Pairing of 36 active neutrons in orbits of a spherical Nilsson potential: quasi-spin bounds

Above a frozen core, the model keeps six levels (0h9/2, 2p3/2, 0i13/2, 1f5/2, 2p1/2, 1g9/2) at ε = 0, 1.3, 1.4, 2.1, 2.8, 6.1 MeV, with room for 5, 2, 7, 3, 1, 5 time-reversed pairs. Of the 36 neutrons, one in 0i13/2 and one in 1f5/2 stay unpaired (seniority 2), and their fixed energy 3.5 is left out. With p_j pairs in level j, and S₊ = Σ S_j₊ creating a pair in any state,
H = 2.6 p₂ + 2.8 p₃ + 4.2 p₄ + 5.6 p₅ + 12.2 p₆ − G S₊S₋, G = 0.15 MeV.
Bound the lowest energy E in this sector.

Bounds are rounded outwards (lower ones down, upper ones up), and the terms that go into them to the safe side. Gaps come from the printed numbers, unless stated otherwise.

Blocking leaves Ω = 5, 2, 6, 2, 1, 5 places for 17 pairs. The levels are quasi-spins 5/2, 1, 3, 1, 1/2, 5/2, with S_j₊S_j₋ = p_j(Ω_j − p_j + 1). The Fermi sea p = (5, 2, 6, 2, 1, 1) gives E ≤ 48.2 − 0.15·(5·1 + 2·1 + 6·1 + 2·1 + 1·1 + 1·5) = 45.05. The total quasi-spin is ≤ 21/2, so its Casimir gives S₊S₋ ≤ 17·5 = 85 and E ≥ 48.2 − 0.15·85 = 35.45. The state φ that attains 85 fills each level to 17/21, and has energy (17/21)·97 − 12.75 ≤ 65.774.

Barta. No off-diagonal element of H is positive, so E is at least the least local energy Hψ/ψ of any ψ > 0. With the amplitude Π x_j^p_j on each placement of the 17 pairs, Hψ/ψ = Σ 2ε_j p_j − G[17 + (Σ p_j/x_j)(Σ (Ω_j − p_j) x_j)]. For x = 1, 0.8, 0.79, 0.68, 0.58, 0.074, the five lowest of the 93 fillings p and the highest are
(5, 2, 6, 2, 1, 1): 48.2 − 0.15·(17 + 33.2738·0.296) ≥ 44.172
(5, 2, 3, 2, 0, 5): 83 − 0.15·(17 + 81.8063·2.95) ≥ 44.250
(5, 2, 2, 2, 1, 5): 85.8 − 0.15·(17 + 82.2646·3.16) ≥ 44.256
(5, 2, 4, 1, 0, 5): 81.6 − 0.15·(17 + 81.6015·2.84) ≥ 44.287
(5, 2, 3, 1, 1, 5): 84.4 − 0.15·(17 + 82.0598·3.05) ≥ 44.307
(3, 2, 6, 2, 1, 3): 72.6 − 0.15·(17 + 58.3008·2.148) ≥ 51.265
So E ≥ 44.172.

Two-level pieces. Write H as a sum of five pieces, each with one step of the spectrum and a share of G, so that E is at least the sum of their minima. With q pairs above level k, a piece is tridiagonal in q, for two quasi-spins that Perron–Frobenius makes maximal.
k | piece | quasi-spins | q | lowest ≥
1 | 2.6 q − 0.00015 S₊S₋ | 5/2, 8 | 12 to 16 | 31.1902
2 | 0.2 q − 0.00015 S₊S₋ | 7/2, 7 | 10 to 14 | 1.9914
3 | 1.4 q − 0.00015 S₊S₋ | 13/2, 4 | 4 to 8 | 5.5950
4 | 1.4 q − 0.0168 S₊S₋ | 15/2, 3 | 2 to 6 | 2.3359
5 | 6.6 q − 0.13275 S₊S₋ | 8, 5/2 | 1 to 5 | 3.2939
Piece 1 has diagonal (31.19025, 33.791, 36.39235, 38.9943, 41.59685) and off-diagonal −0.00015·(√260, √336, √270, √128). Shifted by −31.1902, its pivots are 5.00×10⁻⁵, 2.48, 5.20, 7.80, 10 > 0.
Piece 2 has diagonal (1.99145, 2.1916, 2.39235, 2.5937, 2.79565) and off-diagonal −0.00015·(√308, √432, √390, √224). Shifted by −1.9914, its pivots are 5.00×10⁻⁵, 0.0616, 0.401, 0.602, 0.80 > 0.
Piece 3 has diagonal (5.59505, 6.9934, 8.39235, 9.7919, 11.19205) and off-diagonal −0.00015·(√260, √432, √462, √320). Shifted by −5.5950, its pivots are 5.00×10⁻⁵, 1.28, 2.80, 4.20, 5.6 > 0.
Summing all five, E ≥ 44.406.

Pair vibrations (RPA). Close the lowest five levels, with 16 pairs and energy 36. Let b = S_j₋/√Ω_j above and S_j₊/√Ω_j below. Then b†b is at most the number of excitations and [b, b†] ≤ 1, so Bogoliubov's sum of squares for true bosons, if stable, still bounds H from below. The modes solve
5/z + 2/(z − 2.6) + 6/(z − 2.8) + 2/(z − 4.2) + 1/(z − 5.6) + 5/(12.2 − z) = 1/0.15.
At z = 11.1582 the left side is at most 0.44811 + 0.23370 + 0.71786 + 0.28744 + 0.17992 + 4.79939 < 1/0.15, so this chemical potential is stable, and the roots below that are ≤ 0.4764, 2.6449, 3.656, 4.9246 and 6.19. Their shifts from the closed levels give the zero-point energy, and the extra pair counts at the chemical potential, so E ≥ 36 + 11.1582 − (0.4764 − 0) − (2.6449 − 2.6) − (3.656 − 2.8) − (4.9246 − 4.2) − (6.19 − 5.6) ≥ 44.466.

Cauchy–Schwarz. Here the hole ordering S₊S₋ = S₋S₊ + 13 does better. With weights w = 0.062506, 0.031919, 0.097838, 0.038467, 0.023442, 0.745828 of sum 1, S₋S₊ ≤ Σ S_j₋S_j₊/w_j, so H ≥ Σ f_j(p_j) − 1.95 with convex f_j:
f₁ = −(0.15/0.062506)(p + 1)(5 − p), increments −7.1993, −2.3998, 2.3998, 7.1993, 11.9988
f₂ = 2.6 p − (0.15/0.031919)(p + 1)(2 − p), increments 2.6000, 11.9988
f₃ = 2.8 p − (0.15/0.097838)(p + 1)(6 − p), increments −3.3326, −0.2663, 2.8000, 5.8663, 8.9326, 11.9989
f₄ = 4.2 p − (0.15/0.038467)(p + 1)(2 − p), increments 4.2000, 11.9989
f₅ = 5.6 p − (0.15/0.023442)(p + 1)(1 − p), increments 11.9988
f₆ = 12.2 p − (0.15/0.745828)(p + 1)(5 − p), increments 11.5966, 11.9989, 12.4011, 12.8034, 13.2056
The 17 smallest increments end at 11.9989 (next: 11.9989) and give p = (5, 2, 6, 1, 1, 2), so E ≥ 0 + 5.2 + 16.8 − 3.5989 + 5.6 + 22.58993 − 1.95 ≥ 44.64103.

The projected BCS state (S₁₊ + 0.79 S₂₊ + 0.77 S₃₊ + 0.65 S₄₊ + 0.54 S₅₊ + 0.034 S₆₊)¹⁷|blocked⟩/17! has a squared norm of about 5.41×10⁻⁶, the t¹⁷ coefficient of (1 + t)⁵ (1 + 0.6241 t)² (1 + 0.5929 t)⁶ (1 + 0.4225 t)² (1 + 0.2916 t) (1 + 0.001156 t)⁵. It has ⟨p⟩ ≈ 4.99, 1.99, 5.98, 1.99, 0.992, 1.06 and, from unrounded values, Σ 2ε_j⟨p_j⟩ ≤ 48.754014 and ⟨S₊S₋⟩ ≥ 27.385283, so E ≤ 48.754014 − 0.15·27.385283 ≤ 44.64623. Barta's least and greatest local energies Hψ/ψ for a converged ψ > 0 (93 components, 10 ms) give 44.64411 ≤ E ≤ 44.64412, with ⟨p⟩ ≈ 4.99, 1.99, 5.98, 1.99, 0.992, 1.06. That upper bound is a gain of 0.40588 MeV on the sea, of which this projected state misses 0.52%.

The column G = 0.15 gives the gap from each lower bound above to 44.64412, as a share of that gain. The other two use their own gains, and retuned, unrounded bounds.
method | G = 0.0375 | G = 0.15 | G = 0.6 | time
Casimir | 11914% | 2265% | 165% | <1 ms
Barta | 143% | 116% | 10% | 50 ms
two-level pieces | 52% | 59% | 11% | 0.1 s
bosons | 27% | 44% | 60% | 0.1 s
Cauchy–Schwarz | 0.021% | 0.76% | 30% | 70 ms